Local energies for the five-state quantum Potts model on two triangles that share a side

The bonds ⟨ij⟩ are 1–2, 1–3, 2–3, 2–4, 3–4. Each site has one of five colours. A bond with equal colours has energy J, and each change of one site's colour has amplitude −h. Enclose the lowest eigenvalue E₀ for
  (a) J = 3; h = 1
  (b) J = −6 on 2–3 and −1 elsewhere; h = 2 on sites 1, 4 and 1 elsewhere

Bounds are rounded outwards (lower ones down, upper ones up). Percentages come from the rounded numbers as printed.

(a) No off-diagonal element is positive, so by Perron–Frobenius some ground state is nonnegative and has every symmetry. Up to the site permutations (1 4) and (2 3), and renaming the colours, the amplitudes (with their weights) are ψ₁ on AAAA (5), ψ₂ on AAAB (40), ψ₃ on AABA (40), ψ₄ on AABB (40), ψ₅ on AABC (240), ψ₆ on ABBA (20), ψ₇ on ABBC (60), ψ₈ on ABCA (60), ψ₉ on ABCD (120). The weight w counts the configurations that share an amplitude. H is symmetric for the squared norm Σ wψ², and ⟨H⟩ = Σ wψ(Hψ)/Σ wψ². On the amplitudes, H acts as
  (Hψ)₁ = 15ψ₁ − 8ψ₂ − 8ψ₃
  (Hψ)₂ = −ψ₁ + 6ψ₂ − 2ψ₄ − 6ψ₅ − ψ₆ − 3ψ₇
  (Hψ)₃ = −ψ₁ + 3ψ₃ − 2ψ₄ − 6ψ₅ − ψ₆ − 3ψ₈
  (Hψ)₄ = −2ψ₂ − 2ψ₃ + 6ψ₄ − 12ψ₅
  (Hψ)₅ = −ψ₂ − ψ₃ − 2ψ₄ − 3ψ₅ − ψ₇ − ψ₈ − 4ψ₉
  (Hψ)₆ = −2ψ₂ − 2ψ₃ + 3ψ₆ − 6ψ₇ − 6ψ₈
  (Hψ)₇ = −2ψ₂ − 4ψ₅ − 2ψ₆ − ψ₇ − 4ψ₉
  (Hψ)₈ = −2ψ₃ − 4ψ₅ − 2ψ₆ − 4ψ₈ − 4ψ₉
  (Hψ)₉ = −8ψ₅ − 2ψ₇ − 2ψ₈ − 4ψ₉
The row sums are −1, −7, −10, −10, −13, −13, −13, −16, −16, so E₀ ≥ −16 (Gershgorin).

For any positive ψ, the lowest level is a weighted average of the entry-by-entry ratios Hψ/ψ, as the overlap of ψ with that nonnegative ground state shows. So the least ratio is a lower bound (Barta), while ⟨H⟩ is an upper bound. ψ = (2, 3, 3, 3, 4, 4, 4, 5, 5) gives Hψ = (−18, −30, −42, −42, −53, −54, −54, −70, −70), with ratios −9, −10, −14, −14, −13.25, −13.5, −13.5, −14, −14. The least gives E₀ ≥ −14, and ⟨H⟩ = (−180 − 3600 − 5040 − 5040 − 50880 − 4320 − 12960 − 21000 − 42000)/(20 + 360 + 360 + 360 + 3840 + 320 + 960 + 1500 + 3000) = −7251/536 ≤ −13.5279.

ψ = (6, 8, 11, 10, 13, 14, 13, 18, 17) gives Hψ = (−62, −109, −139, −134, −177, −182, −177, −242, −234), with ratios of about −10.33, −13.625, −12.64, −13.4, −13.62, −13, −13.62, −13.44, −13.76. The least gives E₀ ≥ −234/17 ≥ −13.7648, and ⟨H⟩ = (−1860 − 34880 − 61160 − 53600 − 552240 − 50960 − 138060 − 261360 − 477360)/(180 + 2560 + 4840 + 4000 + 40560 + 3920 + 10140 + 19440 + 34680) ≤ −13.5595.

Hence −13.7648 ≤ E₀ ≤ −13.5595, a gap of 1.5% of the trial energy's depth below the best unsymmetrized configuration (at 0). Numerically (uncertified) E₀ ≈ −13.5655, so the lower bound has 97% of the slack.

(b) Now
  (Hψ)₁ = −10ψ₁ − 16ψ₂ − 8ψ₃
  (Hψ)₂ = −2ψ₁ − 14ψ₂ − 2ψ₄ − 6ψ₅ − 2ψ₆ − 6ψ₇
  (Hψ)₃ = −ψ₁ − 5ψ₃ − 4ψ₄ − 12ψ₅ − ψ₆ − 3ψ₈
  (Hψ)₄ = −2ψ₂ − 4ψ₃ − 2ψ₄ − 18ψ₅
  (Hψ)₅ = −ψ₂ − 2ψ₃ − 3ψ₄ − 10ψ₅ − ψ₇ − 2ψ₈ − 6ψ₉
  (Hψ)₆ = −4ψ₂ − 2ψ₃ − 6ψ₆ − 12ψ₇ − 6ψ₈
  (Hψ)₇ = −4ψ₂ − 4ψ₅ − 4ψ₆ − 14ψ₇ − 4ψ₉
  (Hψ)₈ = −2ψ₃ − 8ψ₅ − 2ψ₆ − 4ψ₈ − 8ψ₉
  (Hψ)₉ = −12ψ₅ − 2ψ₇ − 4ψ₈ − 6ψ₉
The row sums are −34, −32, −26, −26, −25, −30, −30, −24, −24, so E₀ ≥ −34.

ψ = (5, 4, 2, 2, 2, 4, 4, 2, 2) gives Hψ = (−130, −114, −57, −56, −54, −104, −104, −52, −52), with ratios −26, −28.5, −28.5, −28, −27, −26, −26, −26, −26. The least gives E₀ ≥ −57/2 = −28.5, and ⟨H⟩ = (−3250 − 18240 − 4560 − 4480 − 25920 − 8320 − 24960 − 6240 − 12480)/(125 + 640 + 160 + 160 + 960 + 320 + 960 + 240 + 480) ≤ −26.8108.

ψ = (17, 14, 8, 8, 7, 12, 12, 7, 7) gives Hψ = (−458, −384, −206, −202, −192, −330, −328, −180, −178), with ratios of about −26.94, −27.43, −25.75, −25.25, −27.43, −27.5, −27.33, −25.71, −25.43. The least gives E₀ ≥ −55/2 = −27.5, and ⟨H⟩ = (−38930 − 215040 − 65920 − 64640 − 322560 − 79200 − 236160 − 75600 − 149520)/(1445 + 7840 + 2560 + 2560 + 11760 + 2880 + 8640 + 2940 + 5880) ≤ −26.8265.

Hence −27.5 ≤ E₀ ≤ −26.8265, a gap of 4.0% of the trial energy's depth below the best unsymmetrized configuration (at −10). Numerically E₀ ≈ −26.8726, so the lower bound has 93% of the slack.